Bazley's bounds for two particles on a 4-sphere, with softened dipolar repulsion

Two spin-½ fermions on the surface of a 4-sphere in ℝ⁵ have H = −½(∇₁² + ∇₂²) + V, with V = 5/(1 + r³) along the chord r, for unit radius. E is the second level of symmetry ¹P°, whose states are functions of r times z₁ + z₂.

Bounds are rounded outwards (lower ones down, upper ones up). Gaps come from the printed numbers.

Write the state as f(r) times the free state with orbital momenta 0 and 1. On f, H = 2 + K + V, and means ⟨…⟩ have the weight r³(4 − r²)² on [0, 2]. Here Krᵏ = ¼k(k + 8) rᵏ − k(k + 2) rᵏ⁻², so Kr² = −8 + 5r² and Kr⁴ = −24r² + 12r⁴. ⟨Krᵏ⟩ = 0 and ⟨r⟩ = 128/105 give ⟨r²⟩ = 8/5, ⟨r³⟩ = 512/231, ⟨r⁴⟩ = 16/5, ⟨r⁵⟩ = 2048/429, ⟨r⁶⟩ = 256/35, ⟨r⁷⟩ = 8192/715, ⟨r⁸⟩ = 128/7, ⟨r⁹⟩ = 32768/1105 and ⟨r¹¹⟩ = 131072/1615.

K has eigenfunctions f₀ = 1, f₁ = 1 − (5/8)r² and f₂ = 1 − (3/2)r² + (7/16)r⁴, at 0, 5 and 12, and ⟨f₁²⟩ = ⟨1 − (5/4)r² + (25/64)r⁴⟩ = 1 − 2 + 5/4 = 1/4 and ⟨f₂²⟩ = ⟨1 − 3r² + (25/8)r⁴ − (21/16)r⁶ + (49/256)r⁸⟩ = 1 − 24/5 + 10 − 48/5 + 7/2 = 1/10. If P projects on the first n, Schwarz's inequality gives Bazley's V ≥ P(PV⁻¹P)⁻¹P. K plus this smaller operator is an n × n matrix with all other levels untouched, so its levels are lower bounds. V⁻¹ = (1 + r³)/5 needs
⟨f₀|1 + r³|f₀⟩ = ⟨1 + r³⟩ = 1 + 512/231 = 743/231
⟨f₀|1 + r³|f₁⟩ = ⟨1 − (5/8)r² + r³ − (5/8)r⁵⟩ = 1 − 1 + 512/231 − 1280/429 = −768/1001
⟨f₁|1 + r³|f₁⟩ = ⟨1 − (5/4)r² + r³ + (25/64)r⁴ − (5/4)r⁵ + (25/64)r⁷⟩ = 11707/12012
⟨f₀|1 + r³|f₂⟩ = ⟨1 − (3/2)r² + r³ + (7/16)r⁴ − (3/2)r⁵ + (7/16)r⁷⟩ = 1024/15015
⟨f₁|1 + r³|f₂⟩ = ⟨1 − (17/8)r² + r³ + (11/8)r⁴ − (17/8)r⁵ − (35/128)r⁶ + (11/8)r⁷ − (35/128)r⁹⟩ = −24064/85085
⟨f₂|1 + r³|f₂⟩ = ⟨1 − 3r² + r³ + (25/8)r⁴ − 3r⁵ − (21/16)r⁶ + (25/8)r⁷ + (49/256)r⁸ − (21/16)r⁹ + (49/256)r¹¹⟩ = 3996913/9699690.
Normalized, V⁻¹ ≈ [[0.6433, −0.3069, 0.04313], [−0.3069, 0.7797, −0.3577], [0.04313, −0.3577, 0.8241]], which is inverted before rounding.
For n = 2, inverting and adding K gives [[1.914, 0.753], [0.753, 6.579]], with second eigenvalue 4.2465 + √(2.3325² + 0.753²) ≈ 6.698 < 12, so E − 2 ≥ 6.697.
For n = 3, inverting and adding K gives [[1.968, 0.908, 0.291], [0.908, 7.021, 0.830], [0.291, 0.830, 13.558]], with second eigenvalue 7.063 < 21, so E − 2 ≥ 7.063.

Rayleigh–Ritz in the same functions gives upper bounds. Here are the bounds on E − 2, with gaps relative to V's shift of this level, about 2.09.
n | lower | upper | gap
2 | 6.697 | 7.256 | 27%
3 | 7.063 | 7.093 | 1.4%
4 | 7.08889 | 7.08972 | 0.040%
8 | 7.089668 | 7.089684 | 0.00077%
16 | 7.0896830711 | 7.0896830732 | 1.0×10⁻⁷%
Altogether 9.0896830711 ≤ E ≤ 9.0896830732.